The best order of 7 unequal inverse-square repellers on a ring

7 classical particles move on a circle of radius 1: 5 of kind A (charge q = 1), 1 of kind B (charge q = 4) and 1 of kind C (charge q = 6). A pair at chord distance r adds qq′/r². Find the order in the ground state, and enclose its energy E₀.

Bounds, including the cost of other orders, are rounded outwards (lower ones down, upper ones up), and the closest rival's energy down and its slack up. Percentages come from the printed bounds.

Clusters first. Each pair is best off diametrically opposite, which gives AA 10 × 0.25, AB 5 × 1, AC 5 × 1.5, BC 1 × 6. So E₀ ≥ 21. The sum of a triple's three such pair energies has the minimum (certified as below) AAA 1.00000 (×10), AAB 2.84307 (×10), AAC 4.00000 (×10), ABC 10.36377 (×5). Each pair lies in 5 triples, and dividing the total by 5 gives E₀ ≥ 26.04. The 35 clusters of 4, divided by 10, give 30.93. The 21 clusters of 5, divided by 10, give 35.94.

In a fixed cyclic order a pair's angle θ stays between 0 and 2π, and with r = 2 sin(θ/2) its energy has a second derivative of at least (1/8)qq′. Under shifts δ with Σqδ = 0, the pairs' Taylor terms ½ × (1/8)qq′(δ − δ′)² add up to (15/16)Σqδ², as Σq = 15. So trial angles with net torques G (per radian) bound their whole order by E ≥ E_trial − Σ (4/15)G²/q. Take AAABAAC at 0, 38, 75.7, 132.4, 189.9, 228.9, 294.8 degrees. For each later particle, a row gives the distance, the pair energy and the torque on that particle, each calculated from the angles.
A₁ | 0.651, 2.3586, 6.85 | 1.227, 0.664, 0.854 | 1.83, 1.1945, 0.527 | 1.993, 0.2519, −0.022 | 1.821, 0.3017, −0.137 | 1.078, 5.1675, −8.08
A₂ | 0.646, 2.3949, 7.015 | 1.467, 1.8575, 1.72 | 1.94, 0.2657, 0.066 | 1.991, 0.2523, −0.024 | 1.567, 2.4423, −1.936
A₃ | 0.95, 4.4348, 8.219 | 1.679, 0.3546, 0.229 | 1.946, 0.2642, 0.063 | 1.885, 1.6891, −0.6
B₄ | 0.962, 4.3225, 7.879 | 1.492, 1.7966, 1.604 | 1.976, 6.1438, 0.951
A₅ | 0.668, 2.2436, 6.336 | 1.586, 2.3864, 1.834
A₆ | 1.088, 5.0704, 7.823
particle | G | slack
A₁ | 0.008 | 1.7×10⁻⁵
A₂ | 0.009 | 2.2×10⁻⁵
A₃ | −0.042 | 0.00047
B₄ | 0.032 | 6.8×10⁻⁵
A₅ | −0.018 | 8.6×10⁻⁵
A₆ | 0.019 | 9.6×10⁻⁵
C₇ | −0.008 | 2.8×10⁻⁶
The rows' pair energies sum to 9.9382 + 7.2127 + 6.7427 + 12.2629 + 4.63 + 5.0704. The minimum for AAABAAC is therefore in [45.8561, 45.8570].

trial for AAABAAC | lower | upper | gap/E₀
equal spacing | −73 | 50 | 268%
equilibrium rounded to 5° | 42.1 | 46.0 | 8.5%
equilibrium rounded to 1° | 45.73 | 45.87 | 0.31%
equilibrium rounded to 0.1° | 45.85615 | 45.85691 | 0.0017%
Measured from the final upper bound, the cluster bounds leave 54%, 43%, 33% and 22%.

The closest rival, AAAABAC, taken at 0, 37.6, 74.3, 111.4, 167.9, 227.4, 295.2, has the torques 0.03, −0.012, −0.045, 0.06, −0.063, 0.058, −0.028, so it can't go below its energy less its slack, 46.137 − 0.003 = 46.134. Certifying all 3 orders (up to rotation and reflection) at their equilibria, in interval arithmetic, took under 0.01 s.
rank | order | spacings, each to the nearest degree | E, at least
1 | AAABAAC | 38, 38, 57, 57, 39, 66, 65 | 45.85688
2 | AAAABAC | 38, 37, 37, 56, 60, 68, 65 | 46.137
3 | AAAAABC | 37, 36, 36, 37, 56, 93, 64 | 47.00
The first equilibrium's energy is at most 45.85689. So 45.85688 ≤ E₀ ≤ 45.85689, and the ground state is AAABAAC. Any inequivalent order costs at least 0.28 more, about 0.61% of E₀.